Bounds on the magnetization curve of the spin-1/2 Heisenberg antiferromagnet on a partly diamond-decorated triakis triangular lattice, J = (1/5, 1, 1/5)

Spins 1/2 sit on the infinite triakis triangular lattice with each bond of one kind replaced by a bonded pair of sites, each joined to both its ends. Its 2D cell has nine sites (A, B1 to B6, C1, C2), and B1(−1,1) is B1 shifted by (−1,1) cells. Each cell's 21 bonds form three symmetry classes:
class 1, J₁ = 1/5: A–B1, A–B1(−1,1), A–B2, A–B2(−1,1), A–B3, A–B3(0,−1), A–B4, A–B4(0,−1), A–B5, A–B5(1,0), A–B6, A–B6(1,0) (making a connected net)
class 2, J₂ = 1: B1–B2, B3–B4, B5–B6 (making dimers)
class 3, J₃ = 1/5: A–C1, A–C1(1,0), A–C1(0,1), A–C2, A–C2(−1,0), A–C2(0,−1) (original bonds, making a connected net)
H = Σ J Sᵢ·Sⱼ − h Σ Sᶻᵢ counts each bond once, with ħ = 1. Bound the ground-state energy per site e at every h ≥ 0, and the field h* at which all spins become polarized.

Decimal bounds and ranges are rounded outwards (lower ends down, upper ends up), the cone's coefficient of sin²θ up and its highest h down. Gaps and the trial energy's size come from the rounded bounds.

Let c₁, c₂, c₃ be the mean of ⟨S·S⟩ over each class, and m that of ⟨Sᶻ⟩, which by site letter is m = (1/9)m(A) + (2/3)m(B) + (2/9)m(C). Then e = (4/15)c₁ + (1/3)c₂ + (2/15)c₃ − hm. A piece with total spin T has Tᶻ ≤ T, so any rising line under its levels, plotted against T, is an operator inequality in Tᶻ. Averaged over the piece's symmetry copies, it holds for these means in any state. S₁, S₂, … are a piece's spins as listed, and a sum of spins shares its letter with its quantum number.

The bond A–B1 has levels −3/4, 1/4 at T = 0, 1, so c₁ ≥ max[−3/4, m(A) + m(B) − 3/4].
The bond B1–B2 likewise gives c₂ ≥ max[−3/4, 2m(B) − 3/4].
The bond A–C1 likewise gives c₃ ≥ max[−3/4, m(A) + m(C) − 3/4].
(a) On the complete bipartite graph of 2 + 3 sites {A, A(1,0), C2, B5(1,0), B6(1,0)}, K = S₁+S₂, L = S₃+S₄+S₅ and T = K+L give K·L = (1/2)T(T+1) − (1/2)L(L+1) − (1/2)K(K+1). Its lowest level for each T is −5/2, −1, 3/2 at T = 1/2, 3/2, 5/2, and Tᶻ averages to 2m(A) + 2m(B) + m(C). So
  4c₁ + 2c₃ ≥ max[−5/2, 3m(A) + 3m(B) + (3/2)m(C) − 13/4, 5m(A) + 5m(B) + (5/2)m(C) − 19/4].
(b) On the triangle {A, B1, B2}, T = S₁+S₂+S₃ gives S₁·S₂ + S₁·S₃ + S₂·S₃ = (1/2)T(T+1) − 9/8. Its lowest level for each T is −3/4, 3/4 at T = 1/2, 3/2, and Tᶻ averages to m(A) + 2m(B). So
  2c₁ + c₂ ≥ max[−3/4, (3/2)m(A) + 3m(B) − 3/2].
(c) On the six-arm star {A, C1, C2, C1(1,0), C1(0,1), C2(−1,0), C2(0,−1)}, K = S₂+…+S₇ and T = S₁+K give S₁·K = (1/2)T(T+1) − (1/2)K(K+1) − 3/8. Its lowest level for each T is −1, −3/2, −2, 3/2 at T = 1/2, 3/2, 5/2, 7/2, and Tᶻ averages to m(A) + 6m(C). So
  6c₃ ≥ max[−2, (7/2)m(A) + 21m(C) − 43/4].

Minimizing e under these, with c₁ ≤ 1/4, c₂ ≤ 1/4, c₃ ≤ 1/4, |m(A)| ≤ 1/2, |m(B)| ≤ 1/2 and |m(C)| ≤ 1/2, gives a broken line:
h | optimal c₁, c₂, c₃ | optimal m(A), m(B), m(C) | e ≥
0 to 3/5 | 0, −3/4, −1/3 | 0, 0, 5/12 | −53/180 − (5/54)h
3/5 to 27/35 | −1/4, −1/4, −1/3 | 0, 1/4, 5/12 | −7/36 − (7/27)h
27/35 to 297/355 | −7/18, 1/36, −1/3 | −5/18, 7/18, 25/54 | −5/36 − (161/486)h
297/355 to 231/239 | −11/24, 1/6, −1/3 | −5/11, 11/24, 65/132 | −1/9 − (433/1188)h
231/239 to 6/5 | −29/62, 23/124, −39/124 | −29/62, 29/62, 1/2 | −13/124 − (23/62)h
6/5 to 9/5 | −11/24, 1/4, −1/3 | −1/2, 1/2, 1/2 | −1/12 − (7/18)h
9/5 to 5/2 | −11/28, 1/4, −1/4 | −5/14, 1/2, 1/2 | −23/420 − (17/42)h
above 5/2 | 1/4, 1/4, 1/4 | 1/2, 1/2, 1/2 | 11/60 − (1/2)h
As e is concave in h, and its slope is at least −1/2, only the corners need proof, each by a positive combination of the inequalities. For example:
  h = 0: e = (1/5)c₂ + (2/15)(2c₁ + c₂) + (2/15)c₃ ≥ −3/20 − 1/10 − 2/45 = −53/180
  h = 231/239: e = (203/717)(c₂ − 2m(B)) + (334/10755)(2c₁ + c₃) + (28/2151)(8c₁ + 4c₃ − 6m(A) − 6m(B) − 3m(C)) + (12/239)(2c₁ + c₂) + (1/239)(12c₃ − 7m(A) − 42m(C)) ≥ −203/956 − 167/4302 − 182/2151 − 9/239 − 43/478 = −443/956
  h = 5/2: e = (13/15)(−m(B)) + (4/45)(−m(C)) + (1/5)(c₂ − 2m(B)) + (1/15)(4c₁ + 2c₂ − 3m(A) − 6m(B)) + (1/90)(12c₃ − 7m(A) − 42m(C)) ≥ −13/30 − 2/45 − 3/20 − 1/5 − 43/180 = −16/15

Trial states give upper bounds. In the cone state the spins have azimuth 0° at A, 100° at B1, 255° at B2, 100° at B3, 255° at B4, 100° at B5, 255° at B6, 180° at C1, 180° at C2 in every cell, and one polar angle θ. So e ≤ −0.1232 sin²θ + (11/60) cos²θ − (1/2)h cos θ, which is least at cos θ ≈ 0.8156 h, up to 1.
State 1 has each class-2 bond at its lowest level with T = Tᶻ = 0, and the other spins up: c₁ = 0, c₂ = −3/4, c₃ = 1/4 and m = 1/6, so e ≤ −13/60 − (1/6)h.
State 2 has A down and the rest up: c₁ = −1/4, c₂ = 1/4, c₃ = −1/4 and m = 7/18, so e ≤ −1/60 − (7/18)h.
State 3 has all spins up: c₁ = 1/4, c₂ = 1/4, c₃ = 1/4 and m = 1/2, so e ≤ 11/60 − (1/2)h.

The pieces are added one at a time below. Gaps are relative to 0.216, the size of the trial energy at h = 0. The last column is what the inequalities allow once e is at most the trial energy, before that is rounded.
h | e ≥ from bonds | with (a) | with (b) | with (c) | e ≤ | gap | m over its saturated value
0 | −0.550 | −0.417 | −0.350 | −0.295 | −0.216 (state 1) | 37% | ≤ 0.45
0.5 | −0.578 | −0.473 | −0.378 | −0.341 | −0.300 (state 1) | 19% | 0.02 to 0.69
1 | −0.606 | −0.528 | −0.491 | −0.476 | −0.405 (state 2) | 33% | 0.27 to 0.89
1.5 | −0.800 | −0.667 | −0.667 | −0.667 | −0.600 (state 2) | 31% | 0.56 to 0.94
2 | −0.995 | −0.873 | −0.873 | −0.865 | −0.816 (state 3) | 23% | 0.68 to 1.00

Above h = 5/2 the lower bound equals the polarized state's energy, so h* ≤ 5/2. The cone is lower than that state up to h = 1.226. Small tilts εu, with u = 9, −1, −1, −1, −1, −1, −1, −2, −2 on A, B1, B2, B3, B4, B5, B6, C1, C2, do better. As Σ(uᵢ − uⱼ)² is 1200, 0 and 726 by class, they change a cell's energy by ε²/2 times hΣSᵢuᵢ² − ΣJSᵢSⱼ(uᵢ − uⱼ)² = (95/2)h − 963/10, which is negative for h < 963/475. So 2.027 ≤ h* ≤ 2.500.